Proving the ground-state spin of an eight-site piece of the triangular lattice as the repulsion varies

The sites, with one orbital each, lie on a triangular grid:

   1   2
 3   4   5   6
       7   8

The 13 nearest-neighbour bonds are 1–2, 3–4–5–6, 7–8, 1–3, 1–4, 2–4, 2–5, 4–7, 5–7, 5–8 and 6–8. The Hamiltonian is H = −t Σ hᵢⱼ + U Σ nᵢ↑nᵢ↓, where hᵢⱼ = Σσ (c†ᵢσ cⱼσ + h.c.) hops along a bond. Here t = 1, so energies are in units of t.

E(S) is the finite model's lowest energy with six electrons and total spin S. Which spin is lowest at each point of 0 ≤ U ≤ 1?

Lower bounds are rounded down, intervals where the spin is proved are rounded inwards, and those that contain a crossing outwards. Percentages come from the printed intervals.

The one-electron levels are −3.549, −1.956, −0.209, −0.182, 0.800, 1.338, 1.827 and 1.931, so six free electrons close a shell below a gap of 0.027. Values on a grid prove nothing in between, but each E is a minimum of functions linear in U, and so is concave. It therefore lies above the chord through any two lower bounds, between their points, and below the straight line ⟨H(U)⟩ of any one trial state, whose slope is that state's number of doubly occupied sites. The lower bounds below come from verified Cholesky factorizations (the numbers of multiplets are 1176 for S = 0 and 1512 for S = 1; 6.0 s in all), and the lines from the lowest state at each point, rounded upwards.

U | E(0) ≥ | line above E(0) | E(1) ≥ | line above E(1) | other spins ≥
0 | −11.4292 | −11.4291 + 1.174U | −11.4024 | −11.4023 + 0.9431U | −8.6458
0.16 | −11.2534 | −11.4193 + 1.0378U | −11.2535 | −11.4003 + 0.9186U | −8.5535
0.2 | −11.2123 | −11.4156 + 1.0171U | −11.2169 | −11.3992 + 0.9125U | −8.5307
0.5 | −10.9225 | −11.3851 + 0.9254U | −10.9500 | −11.3833 + 0.8669U | −8.3645
1 | −10.4859 | −11.3104 + 0.8246U | −10.5351 | −11.3279 + 0.7929U | −8.1042

The lines above E(1) from U = 0.5 and 1 meet at U ≈ 0.7486, at a height of −10.7343. The nearest rival chord, under E(0), is at −10.7054 there and clears both ends too, so S = 1 on that whole interval. Between U = 0 and 0.16, the chord under E(1) minus the line −11.4291 + 1.174U above E(0) goes from 0.0267 to −0.01224, which gives S = 0 from 0 up to 0.109. The points were chosen one at a time, each near the middle of a long stretch that was still open. Using every interval's chords and the lines from its two ends, they decide this much:

point added | proved | share of the range left open
0 and 1 | S = 0 on (0, 0.08); S = 1 on (0.68, 1) | 60%
0.5 | S = 0 on (0, 0.09); S = 1 on (0.32, 1) | 23%
0.2 | S = 0 on (0, 0.147); S = 1 on (0.175, 1) | 2.8%
0.16 | S = 0 on (0, 0.1576); S = 1 on (0.1607, 1) | 0.31%

The singlet and the triplet cross somewhere in 0.1576 ≤ U ≤ 0.1607. At U = 0.16 their lines' slopes are 1.0378 and 0.9186, so raising U favours the triplet.